Bounds along a uniform stretch of HeH₃³⁺ (line)

Two electrons move in the continuum around fixed nuclei: H(1), He, H(2) and H(3) lie on a line in that order, with spacing R. In atomic units Ĥ = h₁ + h₂ + 1/r₁₂ + 6.8333…/R, with h = −∇²/2 − 1/r_H(1) − 2/r_He − 1/r_H(2) − 1/r_H(3), and the last term of Ĥ is the Coulomb energy among the centres. A third electron is also added, with its own h and repulsions. The point group is C∞v, of whose rotations about the z axis only multiples of 45° are used to sort the states. Enclose the lowest singlet, triplet, doublet and quartet at R = 1, 1.5 and 3, and the two-electron levels between those sizes.

Bounds are rounded outwards (lower ones down, upper ones up), with a²L rounded down and the tangents' coefficients up. Gaps come from the printed numbers.

Certified lower bounds on the lowest few levels of h are:

R | 1σ | 2σ | 3σ | 4σ | 1π
1 | −4.487 | −2.963 | −2.107 | −1.562 | −2.062
1.5 | −3.685 | −2.469 | −1.961 | −1.531 | −1.743
3 | −2.8354 | −1.6669 | −1.4825 | −1.2816 | −1.2510

The electrons' repulsion is positive, so filling those levels gives a lower bound, called bare. Bazley's bound restores part of the repulsion, by the Cauchy–Schwarz inequality 1/r₁₂ ≥ (Q r₁₂ Q)⁻¹ on a set Q of orbital pairs. Correlated Gaussians give the upper bound. If that lies below Bazley's bound ρ on the next level of the same symmetry (or a later one, if several are treated together), their residual, weighted by the inverse kinetic energy, gives a third lower bound (Temple and Lehmann). The lowest singlet has no node and so is totally symmetric, while for other spins the lower bounds are taken over every symmetry and Gaussians are tried in the likeliest. The leading configurations' weights are uncertified. These first tables omit the Coulomb energy among the centres, and give in brackets the gap to the upper bound as a share of the trial function's mean electron repulsion W.

R | lowest singlet found | W | bare | Bazley | ρ | best enclosure
1 | ¹Σ⁺ (1σ)² 95% | 1.062 | −8.974 | −7.859 (6.6%) | −6.64 | [−7.7884389, −7.7883940] (0.0042%)
1.5 | ¹Σ⁺ (1σ)² 92% | 0.942 | −7.370 | −6.346 (7.0%) | −5.542 | [−6.2799249, −6.2798674] (0.0061%)
3 | ¹Σ⁺ (1σ)² 90% | 0.924 | −5.6708 | −4.6619 (8.7%) | −4.155 | [−4.5810956, −4.5810738] (0.0024%)

R | lowest triplet found | W | bare | Bazley | ρ | best enclosure
1 | ³Σ⁺ 1σ 2σ 98% | 0.605 | −7.450 | −6.829 (2.5%) | −6.026 | [−6.813734, −6.813586] (0.024%)
1.5 | ³Σ⁺ 1σ 2σ 96% | 0.483 | −6.154 | −5.647 (2.2%) | −5.147 | [−5.636514, −5.636296] (0.045%)
3 | ³Σ⁺ 1σ 2σ 93%, 1σ 4σ 5% | 0.308 | −4.5023 | −4.1706 (1.6%) | −3.955 | [−4.165762, −4.165571] (0.062%)

R | lowest doublet found | W | bare | Bazley | ρ | best enclosure
1 | ²Σ⁺ | 2.245 | −11.937 | −9.536 (4.7%) | −8.838 | [−9.4504, −9.4310] (0.86%)
1.5 | ²Σ⁺ | 1.837 | −9.839 | −7.807 (4.6%) | −7.323 | [−7.7447, −7.7222] (1.2%)
3 | ²Σ⁺ | 1.431 | −7.3377 | −5.712 (6.0%) | −5.505 | [−5.6558, −5.6255] (2.1%)

R | lowest quartet found | W | bare | Bazley | ρ | best enclosure
1 | ⁴Σ⁺ | 1.527 | −9.557 | −7.945 (2.3%) | −7.53 | [−7.9393, −7.9104] (1.9%)
1.5 | ⁴Σ⁺ | 1.261 | −8.115 | −6.779 (1.9%) | −6.374 | [−6.7744, −6.7547] (1.6%)
3 | ⁴Σ⁺ | 0.796 | −5.9848 | −5.119 (1.4%) | −4.943 | [−5.119, −5.1081] (1.4%)

R | triplet − singlet with Bazley's bounds | with the best
1 | [0.9593940, 1.045414] | [0.9746600, 0.9748529]
1.5 | [0.6328674, 0.709704] | [0.6433534, 0.6436289]
3 | [0.4104738, 0.496329] | [0.4153118, 0.4155246]

Scaling lengths by R turns R²Ĥ into a kinetic energy plus R times a fixed potential, so for the total energy R²E is concave. At each size a, adding the centres' unrounded energy gives totals L ≤ E ≤ U. Chords of a²L bound R²E from below, and the trial function, of kinetic energy T, gives the tangent a²T + a(U − T)R from above. U is raised by 0.0001, which covers the rounding of T for R ≥ a/2.

a | singlet [L, U] | T | a²L | tangent | halfway to the next size
1 | [−0.9552, −0.9549] | 3.6110 | −0.9552 | 3.6110 − 4.5659R | E(1.25) ∈ [−1.55, −1.34]
1.5 | [−1.7244, −1.7242] | 3.0310 | −3.8799 | 6.8198 − 7.1328R | E(2.25) ∈ [−2.44, −1.82]
3 | [−2.3034, −2.3031] | 2.8650 | −20.7306 | 25.7850 − 15.5043R | —

a | triplet [L, U] | T | a²L | tangent | halfway to the next size
1 | [0.0195, 0.0199] | 3.7105 | 0.0195 | 3.7105 − 3.6906R | E(1.25) ∈ [−0.78, −0.58]
1.5 | [−1.0810, −1.0806] | 2.9832 | −2.4323 | 6.7122 − 6.0957R | E(2.25) ∈ [−1.92, −1.38]
3 | [−1.8880, −1.8876] | 2.5545 | −16.9920 | 22.9905 − 13.3263R | —